Rydberg blockade on a 24-site patch of the kagome lattice, at detuning Δ = 1

24 atoms sit on a triangular grid of spacing 1 (dots are empty):
   .   1   2   3   4   .
 .   .   .   5   .   .   .
   .   6   7   8   9   .
10   .  11   .  12   .  13
  14  15  16  17  18  19
 .  20   .  21   .  22   .
   .  23   .   .  24   .
A radius of 2.3 blockades 102 pairs. No such pair may be doubly excited. In units of half the Rabi frequency, H = −Σ σˣᵢ − Δk on the allowed configurations, where k counts excited atoms and Δ = 1. Bound the lowest energy E₀.

Bounds, including those on Hψ/ψ, ⟨k⟩ and the cliques' levels, are rounded outwards (lower ones down, upper ones up). Widths come from the printed bounds.

Keeping the blockade only inside the cliques {1,2,7}, {3,4,5,8,9}, {6,10,11,14,15}, {12,13}, {16,20,21,23}, {17,18,19,22,24} enlarges the space, which can only lower the energy. Each clique is then a superatom whose drive grows as √size, with lowest level −(1 + √(1 + 4×5))/2 > −2.792, −(1 + √(1 + 4×4))/2 > −2.562, −(1 + √(1 + 4×3))/2 > −2.303 and −(1 + √(1 + 4×2))/2 = −2, so E₀ ≥ −3×2.792 − 2.562 − 2.303 − 2 = −15.241.

Off-diagonal elements are ≤ 0, so E₀ ≥ min Hψ/ψ for any ψ > 0 (Barta). The N(k) configurations with k excitations leave at most F(k) atoms free to be excited. Take ψ = 0.64ᵏ. Then Hψ/ψ (last column) is lowest for an excited set that leaves the most free:
k | N | such a set | its free atoms | F | −k/0.64 − k − 0.64F ≥
0 | 1 | {} | {1…24} | 24 | −15.36
1 | 24 | {1} | {4,8…24} | 18 | −14.09
2 | 174 | {1,4} | {10…24} | 15 | −14.73
3 | 459 | {1,4,10} | {12,13,16,17,18,19,21,22,23,24} | 10 | −14.09
4 | 396 | {1,4,10,23} | {12,13,17,18,19,22,24} | 7 | −14.73
5 | 111 | {1,4,10,13,23} | {17,24} | 2 | −14.1
6 | 7 | {1,4,10,12,23,24} | {} | 0 | −15.38
So this ψ gives E₀ ≥ −15.38. From above, ψ = 0.6ᵏ weights the rows by N×0.36ᵏ ≈ 1, 8.64, 22.6, 21.4, 6.65, 0.671, 0.0152. The unrounded weights give ⟨k⟩ ≥ 2.429, so E₀ ≤ −(1 + 2/0.6)⟨k⟩ ≤ −10.52.

Now let ψ be any function of k. Barta gives E₀ ≥ −14.43 if every ratio r(k) = ψ(k+1)/ψ(k) has F(k)r(k) ≤ 14.43 − k − k/r(k−1). Rounding each down:
  r(0) = 14.43/24 → 0.601
  r(1) = (14.43 − 1 − 1/0.601)/18 → 0.653
  r(2) = (14.43 − 2 − 2/0.653)/15 → 0.624
  r(3) = (14.43 − 3 − 3/0.624)/10 → 0.662
  r(4) = (14.43 − 4 − 4/0.662)/7 → 0.626
  r(5) = (14.43 − 5 − 5/0.626)/2 → 0.721
and finally 14.43 − 6 − 6/0.721 ≈ 0.11 ≥ 0. This is a tridiagonal eigenproblem with squared off-diagonals (k+1)F(k) = 24, 36, 45, 40, 35, 12. Rayleigh's upper bound replaces F(k) by its mean (k+1)N(k+1)/N(k), giving 24, 2²×174/24 ≈ 29.0, 3²×459/174 ≈ 23.7, 4²×396/459 ≈ 13.8, 5²×111/396 ≈ 7.01, 6²×7/111 ≈ 2.27.

Or each excited atom brings its own factor:
atoms | neighbours | factor | true occupation ≈
1, 4, 10, 13, 23, 24 | 1: {2,3,5,6,7} | 0.85 | 0.43
2, 3, 14, 19, 20, 22 | 2: {1,3…8} | 0.52 | 0.03
5, 15, 18 | 5: {1,2,3,4,6,7,8,9,11,12} | 0.3 | 0.02
6, 9, 21 | 6: {1,2,5,7,8,10,11,14,15,16} | 0.52 | 0.03
7, 8, 11, 12, 16, 17 | 7: {1,2,3,5,6,8,9,11,12,15,16,17} | 0.52 | 0.06
Of the 1172 configurations, none is worse than the first of these three:
  {3,6,13,17,20} excited, none free: −5 − 4/0.52 − 1/0.85 ≥ −13.869
  {1,4,10,13,17,23} excited, none free: −6 − 5/0.85 − 1/0.52 ≥ −13.806
  none excited, all free: −6×0.85 − 15×0.52 − 3×0.3 ≥ −13.800
So E₀ ≥ −13.869, against −15.38 with one factor.

Barta's and Rayleigh's bounds, each optimized separately, with parameters counted after symmetry and widths relative to the 5.4627 that driving provably gains below −6:
  ψ(k), from the two tridiagonal eigenvalues (6 parameters): [−14.4227, −10.6436], 69%
  a factor per excited atom (5 parameters): [−13.8211, −11.3885], 45%
  × a function of k (10 parameters): [−12.7820, −11.4109], 25%
  × a factor per free atom (15 parameters): [−11.6786, −11.4592], 4.0%
  × pair factors at distance 2 in the blockade graph (36 parameters, 0.1 s): [−11.5751, −11.4611], 2.1%
  eigenvector (all 1172 configurations): [−11.4628, −11.4627]

Elsewhere ψ(k) gives [−4.76, −4.28] at Δ = −4, [−11.27, −8.55] at Δ = 0, [−18.26, −13.83] at Δ = 2 and [−120.61, −120.11] at Δ = 20. For large Δ the ends approach −6Δ − 12/Δ and −6Δ − 2.27/Δ.